He₂³⁺ at a bond length of 10, lowest πg state: a short moment bootstrap, with its complete proof

An electron moves around two fixed nuclei on the z axis: A, of charge 2, at z = −5, and B, of charge 2, at z = 5. Its distances are a from A and b from B. E is the lowest level with angular momentum 1 about the z axis that is odd in z. In atomic units, without the constant Coulomb energy between A and B,
  H = −∇²/2 + V, with V = −2/a − 2/b.
A large variational calculation gives a computed E, which guides the searches but is not used in the proofs. The task is to bound E from both sides without a basis set, by a proof that can be checked by hand.

Use the prolate spheroidal coordinates λ = (a + b)/10 and μ = (a − b)/10, and let p = λ² − μ², so that λ ≥ 1, −1 ≤ μ ≤ 1 and V = −4λ/(5p). The lowest state is unique and has no nodes beyond those that its symmetry forces, so it is χ times a function of λ and μ that is even in μ, where χ = (x + iy)z. As ∇²χ = 0, ∇²(χf) = χΔf, where Δf = ∇²f + 2∇χ·∇f/χ. Then
  |∇λ|² = (λ² − 1)/(25p), |∇μ|² = (1 − μ²)/(25p), ∇λ·∇μ = 0, Δλ = 6λ/(25p) − 2/(25λp), Δμ = 2/(25μp) − 6μ/(25p).

Let ψ be the lowest state, ⟨X⟩ the mean of X with weight |ψ|², and g = ∇ ln(ψ/χ). For any function f, ⟨f(H − E)⟩ = 0, which after integrating by parts reads
  ⟨f|g|²/2 + f(V − E) − Δf/4⟩ = 0.
For any vector field Y, integrating by parts gives
  ⟨Y·g + div Y/2⟩ = 0,
where div includes the weight |χ|², so that div(h∇v) = ∇h·∇v + hΔv. Here Y and ∇f must stay bounded near the charges, have no jumps, and grow at most like a power, so that no boundary term is left. The bootstrap keeps a few of these identities, forgets that they come from a wave function, and allows any probability distribution of the configuration and of g that satisfies them. The bound is the lowest energy of any allowed distribution. An identity that this distribution already satisfies can't improve it alone. One that it violates may not either, if other distributions tie with it. To prove a bound, add the identities with multipliers, so that f and Y become sums. Completing the square in g gives
  ⟨f(V − E) − Δf/4 + div Y/2 − |Y|²/(2f)⟩ ≤ 0, provided that f ≥ 0.
So if the function in these brackets is nowhere negative with E₀ in place of E, then (E − E₀)⟨f⟩ ≥ 0, and E ≥ E₀. “Proved” means that this was verified rigorously for all configurations by Bernstein subdivision. Proved bounds are rounded outwards, the window comes from the printed bounds, and its percentage is rounded up. Limits are for ε → 0⁺, and a vanishing probability can still add to a mean that is large there. The distributions are rounded, so they meet even the kept identities only to within about 3% of their terms.

Each round scans a list of 13 simple identities for single additions, taking each f with its matching Y. It also looks for groups, by adding all the identities up to some degree and, if they gain, dropping the least useful in turn. It sets aside additions that gain too little, are numerically doubtful, or would make more than 8 identities in all. Of the rest it keeps the one with the largest estimate of ln(old gap/new gap)/(n + 1), even if another has a better bound. Here n is the number of identities added, and the gap is to the computed E. Any other additions shown are picked afterwards, and only if their bounds are worse and don't nearly tie. The tests on the distributions also come afterwards, and play no part in the choice.

Start with (1) and (2):
  (1) f = 1: ⟨|g|²⟩/2 − 4⟨λ/p⟩/5 − E = 0.
  (2) Y = ∇λ: ⟨∇λ·g⟩ + 3⟨λ/p⟩/25 − ⟨1/(λp)⟩/25 = 0.
With f = 1 and Y = 10∇λ, E ≥ −2 is proved.
The allowed distribution with the lowest energy is about this one (computed), which no wave function has:
  probability 1 at λ = 1/ε + 1, μ = 0 (far away, in the midplane), with g = −10∇λ
  probability 10ε at λ = 1 + ε, μ = 1 (at B), with g = −10∇λ

Round 1. Some of the candidate identities, tested on this distribution with E = −2:
  (3) Y = μ∇μ: ⟨μ∇μ·g⟩ + 3⟨1/p⟩/50 − 7⟨μ²/p⟩/50 = 0.
    Here the left side is 0 + 0.300 − 0.700 ≈ −0.400.
  (4) Y = λμ∇μ: ⟨λμ∇μ·g⟩ + 3⟨λ/p⟩/50 − 7⟨λμ²/p⟩/50 = 0.
    Here the left side is 0 + 0.300 − 0.700 ≈ −0.400.
  (5) f = λ: ⟨λ|g|²⟩/2 + ⟨1/(λp)⟩/50 − 3⟨λ/p⟩/50 − 4⟨λ²/p⟩/5 − E⟨λ⟩ = 0.
    Here the left side tends to +∞.
  (6) Y = λ∇λ: ⟨λ∇λ·g⟩ + 7⟨λ²/p⟩/50 − 3⟨1/p⟩/50 = 0.
    Here the left side tends to −∞.
Adding identities to those kept so far would give (computed):
  (3): E ≥ −0.75
  (4): E ≥ −0.80
  (5) and (6): E ≥ −1.66
Keep (3). With f = 1 and Y = 6.11∇λ − 4.3μ∇μ, E ≥ −0.752 is proved.
The allowed distribution with the lowest energy is about this one (computed), which no wave function has:
  probability 0.53 at λ = 8, μ = 1 (on the axis, 35 from B), with g = −6.11∇λ + 4.3∇μ
  probability 0.47 at λ = 1, μ = 0.83 (between A and B, 0.85 from B), with g = −6.11∇λ + 3.57∇μ

Round 2. Some of the candidate identities, tested on this distribution with E = −0.752:
  (5) as above.
    Here the left side is 3.29 + 0.03 − 0.09 − 1.64 + 3.54 ≈ 5.13.
  (7) Y = μ²∇λ: ⟨μ²∇λ·g⟩ + 3⟨λμ²/p⟩/25 − ⟨μ²/(λp)⟩/25 = 0.
    Here the left side is −0.130 + 0.133 − 0.042 ≈ −0.039.
  (8) f = λ²: ⟨λ²|g|²⟩/2 + 3⟨1/p⟩/50 − 7⟨λ²/p⟩/50 − 4⟨λ³/p⟩/5 − E⟨λ²⟩ = 0.
    Here the left side is 25.4 + 0.09 − 0.3 − 4.7 + 25.9 ≈ 46.4.
  (9) Y = λ²∇λ: ⟨λ²∇λ·g⟩ + 4⟨λ³/p⟩/25 − 2⟨λ/p⟩/25 = 0.
    Here the left side is −8.29 + 0.93 − 0.13 ≈ −7.49.
Adding identities to those kept so far would give (computed):
  (5): E ≥ −0.7178
  (7): no gain (meaning under about 1% of what is left to gain)
  (8) and (9): E ≥ −0.7184
Keep (5). The optimum is near f = 1 + 0.0779λ and Y = 6.77∇λ − 4.59μ∇μ.
The search goes on, and adds identities in one more round. A short proof is then sought for each round in turn, from the last back, and this is the latest round that gives one. The best bound proved along the way, by Bernstein subdivision, is E ≥ −0.7017, with f = 1 + 0.1λ + 0.54μ² and Y = (6.96 + 3.1μ²)∇λ − 5.85μ∇μ.

For a short proof, settle for E₀ = −0.72. Try larger and larger scales for the multipliers, rounding them to whole numbers one at a time and optimizing the rest again. The shortest proof found has f = 13 + λ and Y = 88∇λ − 60μ∇μ. Then
  Δf = 2(3λ − 1/λ)/(25p)
  div Y = −4(44/λ + 45 − 132λ − 105μ²)/(25p)
  |Y|² = 7744(λ² − 1)/(25p) + 144μ²(1 − μ²)/p
  U = f(V − E₀) − Δf/4 + div Y/2 = −0.02(175/λ + 180 − 5λ − 468p + 40λ² − 36λp − 420μ²)/p
No term of f is negative, so it remains to show that 2fU ≥ |Y|². Multiply by D = 25λ(λ² − μ²), which is positive:
  2DU = −175 − 180λ + 5λ² + 428λ³ − 48λμ² + 36λ⁴ − 36λ²μ²
  D|Y|² = −7744λ + 7744λ³ + 3600λμ² − 3600λμ⁴
  N = D(2fU − |Y|²) = −2275 + 5229λ − 115λ² − 2175λ³ − 4224λμ² + 896λ⁴ − 516λ²μ² + 36λ⁵ − 36λ³μ² + 3600λμ⁴
Using the symmetry, put λ = 1 + v, with 0 ≤ μ ≤ 1 and v ≥ 0. Then
  N = 1596 + 2238v − 4776μ² − 904v² − 5364μ²v + 1769v³ + 3600μ⁴ − 624μ²v² + 1076v⁴ + 3600μ⁴v − 36μ²v³ + 36v⁵
    = 20v(1 − 3v)²(9 + 5v) + 42v(7 − 9μ²)² + (18 + 155v)(μ² − 2v)² + 398(2 − 3μ²)² + 4v²(1 + 9v)(1 − μ²) + 4 + 93v³ + 176v⁴ + 43μ⁴v + 36v⁵
In the final forms, every term is a product of squares and of factors that are nonnegative in the allowed ranges, so N ≥ 0 everywhere, and E ≥ −0.72.

For an upper bound, try ψ = χP exp(−S), with S = αλ and P a polynomial. With the parameters optimized (computed), a constant polynomial gives −0.6123.
For one more term in it, seven candidates are tried. The best, and a few of those that do clearly worse, would give:
  λ³: −0.6123
  μ⁴: −0.6967
  λ²: −0.6123
  μ²: −0.6874
  λ²μ²: −0.6870
Keep μ⁴.

Take S = 6λ and P = 1 + 6μ⁴. By the variational principle E ≤ ⟨WP² + |∇P|²/2⟩/⟨P²⟩, where ⟨X⟩ is now the mean of X with weight |χ|² exp(−2S). Here
  W = V + ΔS/2 − |∇S|²/2 = −2(3/λ − 9 + λ + 9λ²)/(25p)
  P² = 1 + 12μ⁴ + 36μ⁸
  |∇P|²/2 = 288(μ⁶ − μ⁸)/(25p)
The volume element times |χ|² is proportional to λ²μ²(1 − μ²)(λ² − 1)(λ² − μ²), with μ from 0 to 1 and λ from 1 to ∞. Every integrand is then a polynomial times exp(−kλ), and the integrals Aₙ of λⁿ exp(−kλ) obey Aₙ = A₀ + nAₙ₋₁/k.
With the exact means, ⟨P²⟩ ≈ 5.9411 and ⟨WP² + |∇P|²/2⟩ ≈ −4.1382, which proves E ≤ −0.6965.

Together, −0.72 ≤ E ≤ −0.6965, a window of 0.0235. The continuum for this symmetry starts at 0, so the state is bound, and the window is at most 3.4% of its binding energy.